Nine quantum particles joined as a tree with five leaves: bounds from springs

Nine distinguishable particles of mass 1, except that number 9 has mass 2, move in the two-dimensional continuum at zero total momentum. They are bonded along 12, 13, 14, 25, 28, 56, 57, 89, and H = Σpᵢ²/2mᵢ + Σ_bonds v(r), with ħ = 1. Bound the ground-state energy E for v = √r and v = r^(3/2).

Bounds are rounded outwards (lower ones down, upper ones up), and the constants in their formulas in the safe direction. Percentages come from the printed numbers.

If the kinetic energy is at least Σap², with each p conjugate to its bond, then E is at least the sum of the lowest levels e(a) of ap² + v. The naive split divides each particle's 1/2m equally among its bonds. Any springs kr²/2 on the bonds give a split that wastes nothing: if their ground state has ⟨r²⟩ = D on a bond, then a = kD²/2 and p = Σₗ⟨rₗ·r⟩pₗ/⟨r²⟩ (optimized Hall–Post). In the tables D, a and e are rounded down in turn, and sums count each bond of a row. For k = 1 the normal modes' z = ω² solve (z − 1)²(z² − 4z + 1)(2z⁴ − 19z³ + 56z² − 55z + 10) = 0, and are 0.233, 0.268, 1, 1, 1.54, 2.87, 3.73, 4.86, so Σω = ΣD ≈ 10.07.
bonds | naive a | D | a
12, 25 | 1/6 + 1/6 = 1/3 | 1.200055 | 0.720066
13, 14, 56, 57 | 1/6 + 1/2 = 2/3 | 1.325801 | 0.878874
28 | 1/6 + 1/4 = 5/12 | 1.230362 | 0.756895
89 | 1/4 + 1/4 = 1/2 | 1.137499 | 0.646951

For v = √r, scaling gives e(a) ≥ 1.51575 a^(1/5). The best springs obey k ∝ 1/D^(3/4), solved by iteration (0.08 s) and rounded.
bond | naive e | e at k = 1 | tuned k | D | a | e
12 (×2) | 1.216 | 1.41939 | 0.94 | 1.24395 | 0.72728 | 1.42222
13 (×4) | 1.397 | 1.47711 | 0.84 | 1.44328 | 0.87488 | 1.47576
28 | 1.272 | 1.43362 | 0.92 | 1.27810 | 0.75142 | 1.43154
89 | 1.319 | 1.38931 | 1 | 1.14154 | 0.65155 | 1.39128
Summing over bonds gives E ≥ 10.611 (naive), 11.57015 (k = 1) and 11.57030 (tuned k). Parabolas α + 0.281 kr²/2 that touch v lie above it, so envelope theory gives Σα + Σω ≤ 7.552 + 9.506 × √0.281, and E ≤ 12.592. A Gaussian with variances sD has ⟨H⟩ ≤ 2.3764/s + 9.2629 s^(1/4), so E ≤ 11.639 at s = 1.02. Write it as exp(−ρ²/4s). Any function of this hyperradius ρ sees at most −0.59410∇² + 4.6866 √ρ in 16 dimensions, the operator that reproduces those terms, so E ≤ 11.627. On a tree, a product of two-body ground states has no cross terms, so E ≤ 7 e(1) + e(3/4) ≤ 12.042, as e(1) ≤ 1.51576.
Thus 11.57030 ≤ E ≤ 11.627. Relative to the best upper bound, the three splits fall short by 8.7%, 0.49% and 0.49%, and the envelope misses by 8.3%. Tuning the springs closes under 1% of the gap left at k = 1.

For v = r^(3/2), scaling gives e(a) ≥ 1.88446 a^(3/7). The best springs obey k ∝ 1/D^(1/4), solved by iteration (0.08 s) and rounded.
bond | naive e | e at k = 1 | tuned k | D | a | e
12 (×2) | 1.176 | 1.637045 | 0.98 | 1.213224 | 0.721237 | 1.638185
13 (×4) | 1.583 | 1.783016 | 0.96 | 1.352583 | 0.878150 | 1.782387
28 | 1.294 | 1.672418 | 0.98 | 1.242041 | 0.755906 | 1.671481
89 | 1.400 | 1.563622 | 1 | 1.138516 | 0.648109 | 1.564820
Summing over bonds gives E ≥ 11.378 (naive), 13.642194 (k = 1) and 13.642219 (tuned k). Parabolas α + 1.53 kr²/2 that touch v lie above it, so envelope theory gives Σα + Σω ≤ 2.052 + 9.928 × √1.53, and E ≤ 14.333. A Gaussian with variances sD has ⟨H⟩ ≤ 2.48189/s + 14.8502 s^(3/4), so E ≤ 13.657 at s = 0.424. Functions of its hyperradius see at most −0.620473∇² + 1.87792 ρ^(3/2) in 16 dimensions, so E ≤ 13.654. On a tree, a product of two-body ground states has no cross terms, so E ≤ 7 e(1) + e(3/4) ≤ 14.858, as e(1) ≤ 1.88447.
Thus 13.642219 ≤ E ≤ 13.654. Relative to the best upper bound, the three splits fall short by 17%, 0.086% and 0.086%, and the envelope misses by 5.0%. Tuning the springs closes under 1% of the gap left at k = 1.